Proving the ground-state spin of a C₈H₈ hydrocarbon with one triangle as a hopping varies

The molecule is C₈H₈, with the SMILES C=CC1=C(C=C)C1=C. Its eight carbons, numbered in that order, have one π orbital each, and the eight bonds are 1–2–3–4–5–6, 7–8, 3–7 and 4–7. The Hamiltonian is H = −t Σ hᵢⱼ + U Σ nᵢ↑nᵢ↓, where hᵢⱼ = Σσ (c†ᵢσ cⱼσ + h.c.) hops along a bond. Here t = 1 and U = 2, so energies are in units of t.

Let H(λ) be this Hamiltonian with the hopping on 3–7 and 4–7 multiplied by λ. E(S) is the finite model's lowest energy with eight electrons and total spin S. Which spin is lowest at each point of 1.2 ≤ λ ≤ 2.4?

Lower bounds are rounded down, intervals where the spin is proved are rounded inwards, and those that contain a crossing outwards. Percentages come from the printed intervals.

Values on a grid prove nothing in between, but each E is a minimum of functions linear in λ, and so is concave. It therefore lies above the chord through any two lower bounds, between their points, and below the straight line ⟨H(λ)⟩ of any one trial state, whose slope is that state's hopping energy on the scaled bonds per unit λ. The lower bounds below come from verified Cholesky factorizations (the numbers of multiplets are 1764 for S = 0 and 2352 for S = 1; 16 s in all), and the lines from the lowest state at each point, rounded upwards.

λ | E(0) ≥ | line above E(0) | E(1) ≥ | line above E(1) | other spins ≥
1.2 | −6.7859 | −4.9371 − 1.5406λ | −6.5088 | −4.0094 − 2.0827λ | −5.1519
1.7 | −7.6654 | −4.3386 − 1.9568λ | −7.6463 | −3.5374 − 2.4169λ | −6.2990
1.75 | −7.7642 | −4.2787 − 1.9916λ | −7.7677 | −3.5028 − 2.437λ | −6.4210
2 | −8.2923 | −3.0981 − 2.597λ | −8.3876 | −3.3529 − 2.5173λ | −7.0437
2.4 | −9.3424 | −2.9815 − 2.6503λ | −9.4127 | −3.1699 − 2.6011λ | −8.0715

The lines above E(0) from λ = 1.2 and 1.7 meet at λ ≈ 1.438, at a height of −7.1525. The nearest rival chord, under E(1), is at −7.0503 there and clears both ends too, so S = 0 on that whole interval. Between λ = 1.7 and 1.75, the chord under E(1) minus the line −4.3386 − 1.9568λ above E(0) goes from 0.01886 to −0.0047, which gives S = 0 from 1.7 up to 1.740. Between λ = 1.75 and 1.7, the chord under E(0) minus the line −3.5028 − 2.437λ above E(1) goes from 0.00335 to −0.0197, which gives S = 1 from 1.75 down to 1.7428. The points were chosen one at a time, each near the middle of a long stretch that was still open. Using every interval's chords and the lines from its two ends, they decide this much:

point added | proved | share of the range left open
1.2 and 2.4 | S = 0 on (1.2, 1.51); S = 1 on (2.26, 2.4) | 63%
2 | S = 0 on (1.2, 1.54); S = 1 on (1.85, 2.4) | 26%
1.7 | S = 0 on (1.2, 1.736); S = 1 on (1.759, 2.4) | 1.9%
1.75 | S = 0 on (1.2, 1.7415); S = 1 on (1.7428, 2.4) | 0.11%

The singlet and the triplet cross somewhere in 1.7415 ≤ λ ≤ 1.7428. At λ = 1.75 their lines' slopes are −1.9916 and −2.437, so raising λ favours the triplet.